14 free fermions in a floor plan of twelve rectangles

· A B · · · ·
· C D · E F G
H I J K L · ·

The lettered columns are 3, 1, 2, 1, 3, 2 and 1 wide, and the rows, from the top, 2, 1 and 2 high. Spinless fermions fill the lowest 14 levels λₙ of the continuum −∇² in their union, which has hard walls. Bound each level and the total energy. Which particle numbers close a shell?

Bounds, including those on the gaps between levels, are rounded outwards (lower ones down, upper ones up). Gaps and percentages come from the printed bounds.

With area 35, the Li–Yau bound on the sum is 2π×14²/35 ≥ 35.18. Cutting the region into rectangles, and freeing each side that isn't entirely wall, lowers every level. A rectangle's levels are π² times the sum of (half-waves/length)² along x and y:

piece | size | hard on | levels/π²
ABCD | 3×3 | left, right, top | (1/3)² + (1/6)² = 5/36; (1/3)² + (1/2)² = 13/36; (2/3)² + (1/6)² = 17/36; too high: (2/3)² + (1/2)² = 25/36
E | 3×1 | left, top | (1/6)² + (1/2)² = 5/18; (1/2)² + (1/2)² = 1/2; too high: (5/6)² + (1/2)² = 17/18
FG | 3×1 | right, bottom, top | too high: (1/6)² + 1 = 37/36
H | 3×2 | left, bottom, top | (1/6)² + (1/2)² = 5/18; (1/2)² + (1/2)² = 1/2; too high: (5/6)² + (1/2)² = 17/18
IJKL | 7×2 | right, bottom | (1/14)² + (1/4)² = 53/784; (3/14)² + (1/4)² = 85/784; (5/14)² + (1/4)² = 149/784; (1/2)² + (1/4)² = 5/16; (9/14)² + (1/4)² = 373/784; (1/14)² + (3/4)² = 445/784; (3/14)² + (3/4)² = 477/784; too high: (11/14)² + (1/4)² = 533/784

Hard partitions raise every level:

piece | size | levels/π²
ABCD, EL | 3×3 | (1/3)² + (1/3)² = 2/9; (1/3)² + (2/3)² = 5/9; (2/3)² + (1/3)² = 5/9; (2/3)² + (2/3)² = 8/9; too high: (1/3)² + 1 = 10/9
FG | 3×1 | too high: (1/3)² + 1 = 10/9
HIJK | 7×2 | (1/7)² + (1/2)² = 53/196; (2/7)² + (1/2)² = 65/196; (3/7)² + (1/2)² = 85/196; (4/7)² + (1/2)² = 113/196; (5/7)² + (1/2)² = 149/196; (6/7)² + (1/2)² = 193/196; too high: (1/7)² + 1 = 50/49

Crouzeix–Raviart levels μₙ on triangles of diameter at most h give 1/λₙ ≤ 1/μₙ + (0.1893h)² (Liu). This proves λ₁₆ ≥ 9.27, which lets the Lehmann–Goerisch method turn 15 piecewise polynomial Ritz functions into lower bounds. Level by level, there are four lower bounds and two upper ones:

n | ≥ cut | ≥ enclosing 13×5 box | ≥ Liu | ≥ Lehmann | ≤ Ritz | ≤ partitioned
1 | 0.667 | 0.453 | 1.306 | 1.31612 | 1.31613 | 2.194
2 | 1.070 | 0.628 | 1.872 | 1.88868 | 1.88870 | 2.194
3 | 1.370 | 0.920 | 2.342 | 2.35768 | 2.35769 | 2.669
4 | 1.875 | 1.329 | 2.848 | 2.87800 | 2.87802 | 3.274
5 | 2.741 | 1.637 | 3.410 | 3.44360 | 3.44362 | 4.281
6 | 2.741 | 1.812 | 4.090 | 4.14202 | 4.14205 | 5.484
7 | 3.084 | 1.854 | 4.410 | 4.45889 | 4.45891 | 5.484
8 | 3.564 | 2.104 | 5.123 | 5.18466 | 5.18469 | 5.484
9 | 4.660 | 2.497 | 5.313 | 5.39376 | 5.39379 | 5.484
10 | 4.695 | 2.513 | 5.420 | 5.49756 | 5.49766 | 5.691
11 | 4.934 | 3.039 | 6.240 | 6.33983 | 6.34003 | 7.503
12 | 4.934 | 3.256 | 7.121 | 7.25019 | 7.25032 | 8.773
13 | 5.602 | 3.611 | 7.282 | 7.42121 | 7.42169 | 8.773
14 | 6.004 | 3.681 | 7.646 | 7.79804 | 7.79972 | 9.719

Below, bracketing sums the cut and partitioned columns, and the finer Liu row and the last row sum theirs. The other rows are separate runs. Rows with a polynomial degree use Lehmann–Goerisch and Ritz, on meshes that are plain or graded towards the re-entrant corners. Liu's totals are compared with the last upper bound.

method | size | total ≥ | total ≤ | gap/upper | time
bracketing | 5 and 4 pieces | 47.9 | 77.1 | 38% | –
Liu, h = 0.90 | 422 edges | 53.74 | – | 18% | 40 ms
Liu, h = 0.23 | 7160 edges | 64.42 | – | 1.5% | 0.8 s
degree 2 | 119 functions | no bound, as Ritz value 15 is 10.10 | 69.63 | – | 6 ms
degree 3 | 292 functions | 63.3 | 65.8 | 3.8% | 20 ms
degree 3, graded | 718 functions | 64.4 | 65.6 | 1.8% | 50 ms
degree 5, graded | 3286 functions | 65.3702 | 65.3731 | 0.0044% | 0.3 s

With λ₁₅ ≥ 8.67690, the lower bounds' mean spacing is 0.526. The widest proved gaps follow eleven particles (at least 0.910, or 1.7 spacings), 14 particles (at least 0.877, or 1.7 spacings) and ten particles (at least 0.842, or 1.6 spacings). Even the narrowest, after nine particles, is at least 0.10, so all 14 levels are simple.